Heat-bath dynamics of sequences of 4 letters with forbidden neighbours

Each site of an infinite chain holds one of a, b, c, d. There may be no string bd, cc, cd, db, dc or dd. A configuration's weight has a factor 3 for each d. At rate 1 each site is redrawn given all the others. Bound the generator's gap Δ in equilibrium.

All bounds are rounded outwards (lower ones down, upper ones up). The percentage width comes from the printed bounds, as does the percentage after “at least”, which is rounded down.

Minus the generator is H = Σhᵢ, with projectors hᵢ = 1 − (conditional average over site i). In each context, with a dot for that site, the odds of a:b:c:d are
1:1:1:3 in a·a
1:1:1:0 in a·b b·a b·b
1:1:0:0 in a·c b·c c·a c·b c·c
Elsewhere its value is forced.
The moves connect all fillings of 2 or more sites, so only constants are invariant.

Path coupling gives Δ ≥ κ if a one-site difference between two copies always heals faster, by κ, than it spreads. The same update rule extends to forbidden configurations, so the copies may pass through those. The difference heals at rate 1, and spreads at the total variation by which it shifts a neighbour's law. When the site beyond is a, b, c, d, that is:
difference | either side | worst total
a/b | 1/2, 0, 0, 0 | 1
a/c | 2/3, 1/3, 0, 0 | 4/3
a/d | 5/6, 2/3, 1/2, 0 | 5/3
b/c | 1/3, 1/3, 0, 0 | 2/3
b/d | 2/3, 2/3, 1/2, 0 | 4/3
c/d | 1/2, 1/2, 1/2, 0 | 1
So κ = 1 − 5/3 = −2/3, which fails.

H² is H plus anticommutators, and only nearby ones can be negative. They obey {hᵢ,hⱼ} ≥ −c(hᵢ + hⱼ), with c the largest canonical correlation below 1 between the two sites, given the rest. The leading cases, one for each nonzero value:
context | joint weights | c²
a··a | [[1,1,1,3], [1,1,1,0], [1,1,0,0], [3,0,0,0]] | 144x³ − 108x² + 21x − 1 = 0, x = 0.472
a··b | [[1,1,1,0], [1,1,1,0], [1,1,0,0], [3,0,0,0]] | (12x − 1)(3x − 1) = 0, x = 1/3
a··c | [[1,1,0,0], [1,1,0,0], [1,1,0,0], [3,0,0,0]] | 1/4
b··b | [[1,1,1,0], [1,1,1,0], [1,1,0,0], [0,0,0,0]] | 1/9
So c ≤ 0.688: H² ≥ (1 − 2c)H has coefficient −0.376 and fails.

The transfer matrix on a, b, c, d is [[1,1,1,3], [1,1,1,0], [1,1,0,0], [1,0,0,0]]. From (x − 1)(x³ − x² − 6x − 3) = 0 its top eigenvalue is 3.182, with left vector (1, 0.7037, 0.5354, 0.9428) and right (1, 0.7037, 0.5354, 0.3143). Unrounded, these give P(aa) = 0.151, P(ab) = 0.106, P(ac) = 0.081, P(ad) = 0.143, P(ba) = 0.106, P(bb) = 0.075, P(bc) = 0.057, P(ca) = 0.081, P(cb) = 0.057, P(da) = 0.143.

Upper bounds. A test function Σₓe^(ikx)uₓ gives Δ ≤ f/S, its Dirichlet form over its variance, per site. Below, [w] is 1 where the string w occurs and 0 elsewhere. For u = [a] − [d] at k = π, f sums probability × rate × |change|² over one direction of each move that contributes: (d→a) 0.143 × 1/6 × 4; (d→b) 0.143 × 1/6 × 1; (d→c) 0.143 × 1/6 × 1; a(b→a)a 0.0475 × 1/6 × 1; a(b→a)b 0.0334 × 1/3 × 1; a(b→a)c 0.0254 × 1/2 × 1; a(c→a)a 0.0475 × 1/6 × 1; a(c→a)b 0.0334 × 1/3 × 1; b(b→a)a 0.0334 × 1/3 × 1; b(b→a)b 0.0235 × 1/3 × 1; b(b→a)c 0.0179 × 1/2 × 1; b(c→a) 0.0570 × 1/3 × 1; c(b→a) 0.0570 × 1/2 × 1. S is the Fourier sum of the covariances at all distances, and both come from unrounded values. The best few distinct bounds from each length of string, with k the best multiple of π/2 or π/3 for each u:
u | mean | covariance at distance 0, 1, … | k | S | f | Δ ≤
[a] | 0.481 | 0.250, −0.0803, 0.0536 | π | 0.611 | 0.150 | 0.246
[d] | 0.143 | 0.122, −0.0203, 0.0219 | π | 0.2385 | 0.07129 | 0.299
[a] − [c] | 0.343 | 0.501, −0.129, 0.0928 | π | 1.095 | 0.3261 | 0.298
[a] − [d] | 0.339 | 0.509, −0.249, 0.123 | π | 1.50 | 0.269 | 0.180
[aa] | 0.151 | 0.128, 0.0247, −0.00793 | 2π/3 | 0.1220 | 0.1096 | 0.899
[ad] | 0.143 | 0.122, −0.0203, 0.0219 | π | 0.2385 | 0.07129 | 0.299
Optimizing u on 2, 3, 4, 5 sites (6, 20, 55, 161 parameters, 0.2 s) gives Δ ≤ 0.172, 0.15534, 0.15525, 0.15524 at k = π.

Lower bounds. Let εₘ be the least nonzero level of m consecutive terms with the worst fixed boundary. Terms more than 1 apart commute, so their products are ≥ 0, and ‖h‖ ≤ 1. Squaring the block and adding its translates, as Knabe did, then gives Δ ≥ (mεₘ − 1)/(m − 1). Gosset and Mozgunov's weights j(m + 1 − j) on the terms give (35/32)(ε₅ − 1/7) at m = 5. A semidefinite program also finds a γ for which H² − γH splits into positive m-term pieces and positive distant products, so Δ ≥ γ.
m | largest matrix | εₘ ≥ | that boundary | Knabe | Gosset–Mozgunov | unknowns in the program | γ | seconds
2 | 10 | 0.3126 | a…a | none | none | 20 | fails (≈ −0.21) | 0.05
3 | 30 | 0.2617 | a…a | none | none | 243 | 0.117 | 0.2
4 | 85 | 0.2271 | a…a | none | 0.0322 | 2240 | 0.15507 | 5
5 | 246 | 0.2095 | a…a | 0.0118 | 0.0728 | – | not run | 0.2

So 0.15507 ≤ Δ ≤ 0.15524, a width of 0.11% of the upper bound. The level ε₅ exceeds Δ by at least 34%.